⁸¹Zr in the p1/2–g9/2 shell model with a Gaussian force

⁸¹Zr is modelled as two protons and three neutrons outside an inert ⁷⁶Sr core, in the finite basis of the orbits 1p1/2 and 0g9/2 at ε = 0 and 0.9 MeV. They interact only through the force v exp(−r₁₂²/(0.6 b)²), for oscillator orbitals of length b, with v = −72, −48, 0 and 0 MeV in triplet-even, singlet-even, triplet-odd and singlet-odd states. Bound the ground-state energy E, the lowest of 1,028 levels.

Bounds are rounded outwards (lower ones down, upper ones up). Gaps come from the printed numbers.

Diagonal elements of the interaction V, in MeV:
p1/2–p1/2, J = 0, 1: −0.52, −1.00
p1/2–g9/2, J = 4, 5: −0.76, −0.47 (T = 0) and −0.01, −0.26 (T = 1)
g9/2–g9/2, J = 0…9: −1.23, −1.00, −0.38, −0.52, −0.20, −0.43, −0.13, −0.52, −0.09, −1.19
Between J = 0 pairs in p1/2, g9/2, V ≈ [−0.52, −0.41; −0.41, −1.23].

Average over all determinants of protons (p1/2)², neutrons (p1/2)² (g9/2)¹. Pair counts times means of the unrounded V, isospin 0 then 1, are 3·(−1.004) + 3·(−0.520) for p1/2–p1/2 and 1·(−0.605) + 3·(−0.143) for p1/2–g9/2. With Σε = 0.9, this centroid gives E ≤ −4.70.

H is the sum over 10 pairs of V + (ε₁ + ε₂)/4, whose lowest eigenvalues, with their (J, T), are at least −1.176 (1⁺, 0), −1.078 (0⁺, 1), −0.739 (9⁺, 0) and −0.540 (4⁻, 0). So E ≥ 10·(−1.176) ≥ −11.76. By Sasaki's bound one pair state holds at most (5 − 1)/2 = 2 pairs, so filling the multiplets gives E ≥ 6·(−1.176) + 4·(−1.078) ≥ −11.37.

Minimizing ⟨H⟩ over two-body density matrices that obey necessary conditions gives a lower bound. Coupled to good angular momentum, the matrix has 18 entries, with ⟨T²⟩ ≥ 3/4. D, Q and G require ⟨O†O⟩ ≥ 0 for O = aa, a†a† and a†a, and T1 and T2 require ⟨O†O + OO†⟩ ≥ 0 for a†a†a† and a†a†a, in blocks labelled by the rank, parity and isospin of O. Where a row's optimum clearly violates a block not yet imposed, one is named.
conditions | blocks, largest size | E ≥ | gap | violated eigenvalue | time
D | 14, 2 | −11.18 | 437% | G(0⁺, 1): −0.57 | 20 ms
DQ | 28, 2 | −11.17 | 436% | G(0⁺, 1): −0.54 | 30 ms
DG | 38, 2 | −5.98 | 70% | T2(1/2⁻, 1/2): −0.077 | 40 ms
DQG | 52, 2 | −5.98 | 70% | T2(1/2⁻, 1/2): −0.077 | 50 ms
+T1 | 93, 5 | −5.98 | 70% | T2(1/2⁻, 1/2): −0.077 | 0.1 s
+T2 | 140, 16 | −5.69 | 50% | – | 0.2 s
From above, Hartree–Fock (0.1 s) gives −4.70 and diagonalization in the better parity sector (541 states, 50 ms) gives −4.98. So −5.69 ≤ E ≤ −4.98 MeV, with the lower bound from the +T2 row, whose own certificate isn't printed. Gaps to that upper bound are shares of 1.42 MeV, the depth of V's lowest eigenvalue.

In the trial state, the DQG certificate's squares make up its gap of 1.00 MeV (G 89%, D 11%). Of its 24 G blocks, these matter most. Listed, from unrounded values, are the lowest eigenvalue at the DQ optimum, the MeV lost if the block is dropped, its squares' value in the trial state, and the main transitions in its leading square.
block | eigenvalue | loss | value | transitions
(5⁻, 0) | −0.50 | 0.72 | 0.16 | 92% g9/2→p1/2, 8% p1/2→g9/2
(1⁺, 1) | −0.21 | 0.38 | 0.22 | 50% g9/2→g9/2, 50% p1/2→p1/2
(1⁺, 0) | −0.38 | 0.36 | 0.10 | 71% g9/2→g9/2, 29% p1/2→p1/2
(0⁺, 1) | −0.54 | 0.056 | 0.03 | 55% g9/2→g9/2, 45% p1/2→p1/2
(5⁺, 0) | −0.32 | 0.051 | 0.29 | 100% g9/2→g9/2
(3⁺, 0) | −0.35 | 0.025 | 0.08 | 100% g9/2→g9/2

The orbits' occupations (uncertified), and the number of pairs in the fullest J = 0 isotriplet, with I the total spin:
optimum | p1/2 | g9/2 | pairs | ⟨I²⟩
DQ | 2.47 | 2.53 | 6.00 | −185.3
DQG | 3.13 | 1.87 | 2.39 | 15.2
+T1 | 3.13 | 1.87 | 2.39 | 15.2
+T2 | 3.48 | 1.52 | 2.73 | 3.2
Hartree–Fock | 4.00 | 1.00 | 3.00 | 24.8
diagonalization | 3.78 | 1.22 | 2.82 | 24.8

The lowest level of each of these spins, with the same H, has these two lower bounds and upper bound:
I | DQG | +T2 | E ≤
1/2 | −5.94 | −5.69 | −4.01
3/2 | −5.95 | −5.69 | −3.45
5/2 | −5.97 | −5.67 | −3.33
7/2 | −5.98 | −5.63 | −3.01
9/2 | −5.96 | −5.56 | −4.98
11/2 | −5.91 | −5.47 | −2.86
13/2 | −5.84 | −5.33 | −3.19
These figures can't order I = 1/2, 3/2, 5/2, 7/2, 11/2 or 13/2 against I = 9/2.